Testing a 2-RDM bound against second-order perturbation theory: 6 electrons in 6 orbitals of the anion [N-]=CC=O with its C2–H5 bond stretched to 2.80 Å

The anion C₂H₂NO⁻ (SMILES [N-]=CC=O, with its heavy atoms numbered from the left), with its C2–H5 bond stretched from 1.14 to 2.80 Å. Bond lengths in Å: N–C2 1.25; C2–C3 1.46. We keep 6 electrons in 6 localized RHF/6-31G orbitals, and freeze the other 24. Filled in the mean field: 1 = σ(C2–C3), 2 = s(H5), 3 = π(N–C2). Empty: 4 = π*(N–C2), 5 = σ*(N–C2–H5), 6 = σ*(C2–C3).

H = Σ h_pq E_pq + ½ Σ (pq|rs)(E_pq E_rs − δ_qr E_ps), where E_pq = a_p†a_q + b_p†b_q, and a and b annihilate up and down electrons. Our bounds are for this finite model, defined by these rounded integrals, with h_pq = h_qp, (pq|rs) = (qp|rs) = (rs|pq) and all others zero. Repulsion integrals under 6 were replaced by their mean field. All energies are in millihartree.
h11 = −2610, h22 = −1300, h33 = −1938, h44 = −1628, h55 = −1670, h66 = −1519, h12 = 6, h15 = −28, h16 = −172, h25 = 218, h26 = −82, h34 = 236, h56 = 86
(11|11) = 706, (11|22) = 214, (11|33) = 393, (11|44) = 404, (11|55) = 390, (11|66) = 642, (22|22) = 447, (22|33) = 199, (22|44) = 204, (22|55) = 275, (22|66) = 212, (33|33) = 473, (33|44) = 498, (33|55) = 421, (33|66) = 377, (44|44) = 550, (44|55) = 457, (44|66) = 388, (55|55) = 479, (55|66) = 379, (66|66) = 632
(12|12) = 8, (13|13) = 29, (14|14) = 30, (15|15) = 26, (16|16) = 149, (25|25) = 77, (26|26) = 13, (34|34) = 154, (35|35) = 14, (36|36) = 15, (45|45) = 20, (46|46) = 21, (56|56) = 22
(11|12) = −22, (11|15) = 35, (11|16) = 12, (11|25) = −74, (11|26) = 51, (11|34) = −116, (11|56) = 29, (22|12) = 10, (22|15) = −12, (22|16) = 21, (22|25) = 89, (22|26) = −33, (22|34) = −23, (22|56) = −21, (33|15) = 8, (33|16) = 66, (33|25) = −85, (33|26) = 17, (33|34) = 14, (33|56) = 28, (44|16) = 83, (44|25) = −96, (44|26) = 18, (44|34) = 35, (44|56) = 28, (55|12) = 10, (55|15) = −6, (55|16) = 82, (55|25) = −73, (55|26) = 9, (55|34) = −7, (55|56) = 19, (66|12) = −21, (66|15) = 26, (66|16) = −10, (66|25) = −68, (66|26) = 49, (66|34) = −104, (66|56) = 28
(12|15) = −11, (12|16) = 21, (12|56) = −7, (13|14) = −28, (13|36) = 15, (13|46) = −21, (14|36) = −18, (14|46) = 24, (15|56) = 19, (16|25) = −23, (16|26) = −11, (16|34) = −39, (16|56) = 9, (24|45) = −7, (25|26) = −22, (25|56) = −14, (26|34) = −9, (36|46) = −16

To see why a bound on the energy E of the lowest singlet is loose, we weaken the correlation. Let F = Σ ε_p n_p, where ε is the diagonal of the Fock matrix, and replace H by F + λ(H − F). Does the bound get the energy right to second order in λ, and which conditions make it do so? The variational 2-RDM (two-electron reduced density matrix) lower bound, or bootstrap, is a semidefinite program. Its unknowns are the one- and two-body moments (expectation values), and it minimizes ⟨H⟩ under conditions that the true state meets. The moments that it finds, the minimizer, need not be those of any state. They can be taken real, and averaged over spin rotations and the changes of orbitals' signs that leave H unchanged. We start with the sum rules ⟨N⟩ = 6, ⟨E_pq N⟩ = 6⟨E_pq⟩ and ⟨S²⟩ = 0, and with ⟨O†O⟩ ≥ 0 for every O that removes two electrons (the P condition), adds two (Q) or moves one (G). At each step we try further conditions, shortlist them by their results, and from that list keep the cheapest that gains at least three quarters as much as the best, as λ → 0 when we aim at weak coupling and otherwise at λ = 1. But if we aim at weak coupling and some get the second order right, we keep the cheapest of those.

For orbital 1, say, α1 = a1†a1, β1 = b1†b1, α1′ = 1 − α1, n1 = E11, m1 = 2 − n1, S1 is its spin, and z1, s1 and d1 project on zero, single and double occupation. A configuration lists the number of electrons in each orbital. The upper bound comes from a trial state, here the lowest singlet eigenvector, at −6981.796. Its main configurations, with their weights rounded down, are 222000 89.7%, 220200 3.3%, 202020 2.4%, 212010 2.3%, 202011 0.66%, 022002 0.44%. Numbers are computed in floating point unless they are called proved. Proved bounds are rounded outwards. Unproved energies and gains can be off by 1 in their last digit, as we round them so that they add up. Working uses the printed numbers, an expectation value given without working uses the unrounded moments, and a 0 may be a small number rounded.

The ε_p = h_pp + Σ_i [2(pp|ii) − (pi|pi)], summed over filled i, are −727, −35, −310, 400, 385 and 766. The mean-field determinant has ⟨H⟩ = −6920.
Second-order perturbation theory lowers the energy by λ² times the sum over excitations of a squared matrix element divided by the rise in F. That is 154²/1420 ≈ 16.70 for 33→44, 149²/2986 ≈ 7.44 for 11→66, 77²/840 ≈ 7.06 for 22→55, 4(18² − (−18)·(−39) + 39²)/2203 ≈ 2.08 for 13→46, 4·23²/1913 ≈ 1.11 for 12→56, 2·22²/1221 ≈ 0.79 for 22→56, 30²/2254 ≈ 0.40 for 11→44, 26²/2224 ≈ 0.30 for 11→55 and 0.67 for the rest, which add up to 36.55.

At λ = 1, ½ and ¼, the lowest singlet's energy less the determinant's, divided by λ², is −61.796, −44.692 and −40.025. The gaps that P, Q and G leave, divided by λ², are 4.530, 2.675 and 2.288. Their limit as λ → 0 comes from another semidefinite program, for the first- and second-order changes in the moments, and is 2.055. It isn't zero, so P, Q and G get even the second-order energy wrong.

Step 1. We aim at weak coupling, and look at λ = ¼, with the lowest eigenvector there as the trial state. We show a few of the moments, rounded, in units of 10⁻⁶. We mostly pick ones that differ a lot from the trial state's, or that a test below depends on.
moment | meaning | trial state | minimizer
z1 | σ(C2–C3) empty | 202 | 249
m1m2 | holes in σ(C2–C3) times holes in s(H5) | 43 | 330
m2m3 | holes in s(H5) times holes in π(N–C2) | 12 | 257
n4n6 | electrons in π*(N–C2) times electrons in σ*(C2–C3) | 77 | 428
S1·S6 | spin correlation of σ(C2–C3) and σ*(C2–C3) | −61 | −66
E61² | a pair from σ(C2–C3) to σ*(C2–C3) | −26939 | −28729
E41E63 | electrons from σ(C2–C3) to π*(N–C2) and from π(N–C2) to σ*(C2–C3) | 340 | 6235
Against the trial state, the minimizer changes the terms of H that move no electrons by +0.147. Among the others, it saves most on moving a pair from σ(C2–C3) to σ*(C2–C3) (−0.067), then two electrons from σ(C2–C3) and π(N–C2) to π*(N–C2) and σ*(C2–C3) (−0.049), then two electrons from σ(C2–C3) and s(H5) to σ*(N–C2–H5) and σ*(C2–C3) (−0.037).
With K = n4 + n5 + n6 electrons excited, ⟨K(K − 1)⟩/⟨K⟩ would be 1 for double excitations alone. It is 1.00 in the trial state and 1.39 in the minimizer, whose excitations come in larger bunches.

To leading order, a double excitation's probability is the square of its amplitude, the moment that moves two electrons from given filled to given empty spin orbitals. So the sum of those squares, divided by half the number of excited electrons, should be at most 1 to that order. It is 0.995 in the trial state and 1.065 in the minimizer, which gets more amplitude than it pays for in excited electrons.

To find the numbered tests, we scan thousands of simple inequalities at the minimizer, and pick a few that it breaks, favouring short ones with a large estimated gain.

(1) W = 2 S1·S6 + S1·S3 vanishes unless σ(C2–C3) has an unpaired electron. If only orbital 6 has one too, W ≥ −3/2, and if only 3 has, W ≥ −¾. If both have, W is ¾ in the quartet and −¾ ± ½√3 in the doublets. So, rounding down, W ≥ −(13/8) s1.
⟨(13/8) s1 + 2 S1·S6 + S1·S3⟩ = (13/8)(68) + 2(−66) + (−34) = −55.5, which is impossible. The trial state gives 20.3.

(2) The spin of σ*(C2–C3) can couple to σ(C2–C3) only while that holds one electron, and S1·S6 is −¾ in a singlet and ¼ in a triplet. So S1·S6 ≥ −¾ s1.
⟨¾ s1 + S1·S6⟩ = ¾(68) + (−66) = −15, which is impossible. The trial state gives 20.5. Mixing in 15/35.5 ≈ 42% of the trial state would repair it, so alone it can close at most that much of the gap.

Erdahl's T1 condition is ⟨O†O + OO†⟩ ≥ 0 for any sum O of products of three annihilators. The three-body terms cancel. T2 is like T1, but for products of a creator followed by two annihilators. T2′ extends T2 by letting each of its two squares add its own single annihilators, on any of the same orbitals, to O. Three sets in braces give the orbitals for each of O's three factors. Doublet or quartet limits O to that spin. We can ask that a few orbitals have a positive reduced density matrix, with only the electron numbers and spins that the other orbitals can complete. Its higher moments are new unknowns, shared with any other condition on those orbitals.
A condition's cost is its number of Lagrange multipliers: one for an equation or inequality, and r(r + 1)/2 for each spin block with r rows, which makes 2034 for P, Q and G.
Several candidates are chosen in advance, with each factor on all the filled or all the empty orbitals. They include two blocks of T2′ that we already expect, together, to get the second order right. To search for good orbitals for another condition, we estimate the gains of many choices at the λ that we look at, solve with up to three of the most promising, and list the best at that λ. Other candidates may just take the orbitals of a numbered test. In all we solve with 17 conditions, and list 13.
condition | cost | gap/λ² at 1 | at ½ | at ¼ | as λ → 0
(2) alone | 1 | 4.514 | 2.608 | 2.232 | 2.021
(1) for every choice of orbitals | 120 | 4.419 | 2.489 | 2.146 | 1.966
quartet T1 | 210 | 4.062 | 2.352 | 2.038 | 1.863
T1 on {1,2,3}{1,2,3}{4,5,6} | 423 | 3.278 | 1.237 | 0.901 | 0.764
T2 on {4,5,6}†{1,2,3}{1,2,3} | 423 | 4.530 | 2.675 | 2.288 | 2.055
T2′ on {1,2,3}†{4,5,6}{4,5,6} | 825 | 3.382 | 1.054 | 0.669 | 0.546
T2′ on {4,5,6}†{1,2,3}{1,2,3} | 825 | 3.710 | 1.553 | 1.123 | 0.850
density matrix of {1,3,4,6} | 860 | 2.083 | 0.989 | 0.845 | 0.765
T2′ on {1,2,3,6}†{1,3}{4,6} | 1039 | 3.152 | 1.501 | 1.269 | 1.160
quartet T2 on {1,2,3,4,6}†{1,4,5,6}{3,4,5,6} | 1275 | 2.216 | 1.088 | 0.936 | 0.884
T1 on {1,6}{1,2,3,4,6}{2,3,4,5,6} | 1312 | 1.865 | 0.794 | 0.644 | 0.641
T2′ on {1,2,3}†{4,5,6}{4,5,6} plus T2′ on {4,5,6}†{1,2,3}{1,2,3} | 1650 | 3.217 | 0.866 | 0.367 | 0.000
T2 on {1,2,3}†{1,2,3}{4,5,6} | 1863 | 2.968 | 1.269 | 1.024 | 0.915
The cheapest that gets the second order right, to these digits, is T2′ on {1,2,3}†{4,5,6}{4,5,6} plus T2′ on {4,5,6}†{1,2,3}{1,2,3}. We keep T2′ on {1,2,3}†{4,5,6}{4,5,6} plus T2′ on {4,5,6}†{1,2,3}{1,2,3}.

Step 2. We aim at full strength, and look at λ = 1. The unit is now 10⁻⁴.
moment | meaning | trial state | minimizer
m2 | holes in s(H5) | 960 | 1100
z1 | σ(C2–C3) empty | 52 | 63
m1n4 | holes in σ(C2–C3) times electrons in π*(N–C2) | 35 | 164
n4n6 | electrons in π*(N–C2) times electrons in σ*(C2–C3) | 38 | 134
E52 | an electron from s(H5) to σ*(N–C2–H5) | −1724 | −1817
Against the trial state, the minimizer changes the terms of H that move no electrons by +10.00. Among the others, it saves most on moving an electron from s(H5) to σ*(N–C2–H5) (−2.04), then an electron from σ*(N–C2–H5) to σ*(C2–C3) (−1.96), then an electron from σ(C2–C3) to σ*(C2–C3) (−1.74).
⟨K(K − 1)⟩/⟨K⟩ is 1.09, against 0.94 in the trial state.

(3) An odd number of electrons in π(N–C2), π*(N–C2) and σ*(C2–C3) leaves a net spin. With Y = m3 − n4 + n6 − 1 and T = S3 + S4 + S6, Y + 2Tz is odd, so its square is at least 1, and averaging over rotations gives 3Y² + 4T² ≥ 3.
⟨Y²⟩ = ⟨1 − m3 + 3 n4 − n6 + 2 z3 + 2 d4 + 2 d6 − 2 m3n4 + 2 m3n6 − 2 n4n6⟩ = 10000 − 765 + 3(763) − 294 + 2(373) + 2(369) + 2(69) − 2(1504) + 2(117) − 2(134) = 9810
⟨T²⟩ = ⟨¾ s3 + ¾ s4 + ¾ s6 + 2 S3·S4 + 2 S3·S6 + 2 S4·S6⟩ = ¾(20) + ¾(25) + ¾(156) + 2(−14) + 2(6) + 2(−10) ≈ 115
⟨3Y² + 4T² − 3⟩ = 3(9810) + 4(115) − 30000 = −110, which is impossible. The trial state gives 49. So alone it can close at most 110/159 ≈ 69% of the gap.

(4) This tests the amplitude for moving two electrons from σ(C2–C3) and π*(N–C2) to π(N–C2) and σ*(C2–C3) with the T2 operators u = b1†a1a6, v = b1†a3a4 and w = b3†a1a4, writing (u,v) for ⟨u†v + vu†⟩.
(u,u) = ⟨α1β1′α6 + α1′β1α6′⟩ = ⟨½ m1 − z1 + ⅔ S1·S6⟩ = ½(164) − 63 + ⅔(−27) = 1
(v,v) = ⟨β1′α3α4 + β1α3′α4′⟩ = ⟨½ m3 − ¼ m1m3 + ¼ m1n4 − ¼ m3n4 + ⅓ S1·S3 + ⅓ S1·S4 + ⅓ S3·S4⟩ = ½(765) − ¼(151) + ¼(164) − ¼(1504) + ⅓(−6) + ⅓(6) + ⅓(−14) ≈ 5.1
(w,w) = ⟨α1β3′α4 + α1′β3α4′⟩ = ⟨½ m1 − ¼ m1m3 − ¼ m1n4 + ¼ m3n4 + ⅓ S1·S3 + ⅓ S1·S4 + ⅓ S3·S4⟩ = ½(164) − ¼(151) − ¼(164) + ¼(1504) + ⅓(−6) + ⅓(6) + ⅓(−14) ≈ 375
(u,v) = ⟨a1†a6†a4a3⟩ = ⟨⅙ E13E64 − ⅙ E63E14⟩ = ⅙(23) − ⅙(20) = 0.5
(u,w) = ⟨−a6†b3†b1a4⟩ = ⟨−⅓ E31E64 − ⅙ E61E34⟩ = −⅓(242) − ⅙(−120) ≈ −61
(v,w) = ⟨−a3†b3†b1a1⟩ = ⟨−½ E31²⟩ = −½(82) = −41
For O = 5u + 2v + w, (O,O) = 25(1) + 4(5.1) + 375 + 20(0.5) + 10(−61) + 4(−41) ≈ −344, which is impossible. The trial state gives 105.

Braces limit O to some orbitals.
We solve with 12 conditions, and list 7.
condition | cost | gap/λ² at 1 | at ½ | at ¼ | as λ → 0
(3) alone | 1 | 3.202 | 0.866 | 0.367 | 0.000
T1 on {1,2,3}{1,2,3}{4,5,6} | 423 | 2.685 | 0.638 | 0.253 | 0.000
density matrix of {1,3,4,6} | 860 | 1.728 | 0.458 | 0.201 | 0.000
T1 on {1,3,4,5,6} | 875 | 1.772 | 0.452 | 0.194 | 0.000
quartet T2 on {1,3,4,5,6} | 1275 | 1.852 | 0.447 | 0.186 | 0.000
T1 on {1,3,4}{3,4,6}{1,2,4,5,6} | 1312 | 1.794 | 0.466 | 0.196 | 0.000
T2 on {1,2,3}†{1,2,3}{4,5,6} | 1863 | 2.546 | 0.637 | 0.268 | 0.000
We keep the density matrix of {1,3,4,6}.

Step 3. We aim at full strength, and look at λ = 1.
moment | meaning | trial state | minimizer
m2 | holes in s(H5) | 960 | 1037
n5 | electrons in σ*(N–C2–H5) | 850 | 924
m3n6 | holes in π(N–C2) times electrons in σ*(C2–C3) | 40 | 64
E52 | an electron from s(H5) to σ*(N–C2–H5) | −1724 | −1779
E65 | an electron from σ*(N–C2–H5) to σ*(C2–C3) | −313 | −342
Against the trial state, the minimizer changes the terms of H that move no electrons by +5.23. Among the others, it saves most on moving an electron from σ*(N–C2–H5) to σ*(C2–C3) (−1.22), then an electron from s(H5) to σ*(N–C2–H5) (−1.19), then a pair from s(H5) to σ*(N–C2–H5) (−0.80).

(5) This tests the amplitude for moving an electron from σ*(N–C2–H5) to σ*(C2–C3) with the T1 operators u = a1a3a6, v = a1a3a5 and w = a3a5a6.
(u,u) = ⟨α1α3α6 + α1′α3′α6′⟩ = ⟨½ n6 + ¼ m1m3 − ¼ m1n6 − ¼ m3n6 + ⅓ S1·S3 + ⅓ S1·S6 + ⅓ S3·S6⟩ = 56
(v,v) = ⟨α1α3α5 + α1′α3′α5′⟩ = ⟨½ n5 + ¼ m1m3 − ¼ m1n5 − ¼ m3n5 + ⅓ S1·S3 + ⅓ S1·S5 + ⅓ S3·S5⟩ = 435
(w,w) = ⟨α3α5α6 + α3′α5′α6′⟩ = ⟨½ m3 − ¼ m3n5 − ¼ m3n6 + ¼ n5n6 + ⅓ S3·S5 + ⅓ S3·S6 + ⅓ S5·S6⟩ = 367
(u,v) = ⟨a6†a5 − a6†a5α1′ − a6†a5α3′⟩ = ⟨½ E65 − ⅙ E65m1 − ⅙ E65m3 − ⅙ E61E15 − ⅙ E63E35⟩ = −165
(u,w) = ⟨a5†a1α3′ − a5†a1α6⟩ = ⟨⅙ E51m3 − ⅙ E51n6 + ⅙ E53E31 + ⅙ E61E56⟩ = 49
(v,w) = ⟨−a6†a1α3′ + a6†a1α5⟩ = ⟨−⅙ E61m3 + ⅙ E61n5 − ⅙ E63E31 − ⅙ E51E65⟩ = −34
For O = 12u + 4v − w, (O,O) = 144(56) + 16(435) + 367 + 96(−165) − 24(49) − 8(−34) = −1353, which is impossible. The trial state gives 742.

We solve with 8 conditions, and list 5.
condition | cost | gap/λ² at 1 | at ½ | at ¼ | as λ → 0
T1 on {1,3,5,6} | 220 | 1.637 | 0.450 | 0.198 | 0.000
density matrix of {1,2,5,6} | 860 | 0.798 | 0.073 | 0.014 | 0.000
T2 on {1,2,3}†{1,2,3}{4,5,6} | 1863 | 1.677 | 0.425 | 0.174 | 0.000
T2′ on {1,2,5,6} | 2928 | 1.157 | 0.188 | 0.059 | 0.000
T2 on {1,2,3,5,6}†{2,5,6}{2,3,5,6} | 3315 | 1.485 | 0.324 | 0.126 | 0.000
We keep the density matrix of {1,2,5,6}.

Step 4. We aim at full strength, and look at λ = 1.
moment | meaning | trial state | minimizer
m2 | holes in s(H5) | 960 | 1015
n5 | electrons in σ*(N–C2–H5) | 850 | 899
n4n5 | electrons in π*(N–C2) times electrons in σ*(N–C2–H5) | 52 | 16
E52 | an electron from s(H5) to σ*(N–C2–H5) | −1724 | −1757
E65 | an electron from σ*(N–C2–H5) to σ*(C2–C3) | −313 | −334
Against the trial state, the minimizer changes the terms of H that move no electrons by +3.39. Among the others, it saves most on moving an electron from s(H5) to σ*(N–C2–H5) (−0.89), then an electron from σ*(N–C2–H5) to σ*(C2–C3) (−0.81), then a pair from s(H5) to σ*(N–C2–H5) (−0.44).

We solve with 6 conditions, and list 5.
condition | cost | gap/λ² at 1 | at ½ | at ¼ | as λ → 0
T1 on {1,2,3}{4,5,6}{4,5,6} | 423 | 0.792 | 0.073 | 0.014 | 0.000
T1 on {1,2,3}{1,2,3}{4,5,6} | 423 | 0.792 | 0.073 | 0.014 | 0.000
density matrix of {2,3,5,6} | 860 | 0.627 | 0.065 | 0.012 | 0.000
all of T1 | 2695 | 0.643 | 0.069 | 0.013 | 0.000
quartet T2 | 4095 | 0.655 | 0.070 | 0.013 | 0.000
We keep the density matrix of {2,3,5,6}.

At λ = 1 the gap is now 0.627, and the error in the second-order energy has gone from 2.055 to 0.000. Leaving out each addition in turn would lose 0.000, 1.501, 0.680 and 0.171 at λ = 1. For comparison, P, Q and G would leave 1.025 with all of T1 at a cost of 2695, or 0.130 with all of T2′ at a cost of 30201.

For the conditions that we kept, the Lagrange multipliers write H as a constant plus terms with nonnegative expectation values (a sum-of-squares certificate, too long to print). Rounding them and the trial state, checking in exact arithmetic and rounding the result outwards proves −6982.423 ≤ E ≤ −6981.795.
Evaluating the certificate in the trial state shows where the remaining gap is, rounded so as to add up: 0.013 in P, 0.013 in Q, 0.428 in G, 0.054 in the density matrix of {1,3,4,6}, 0.045 in the density matrix of {1,2,5,6} and 0.074 in the density matrix of {2,3,5,6}. The other condition has under 0.001.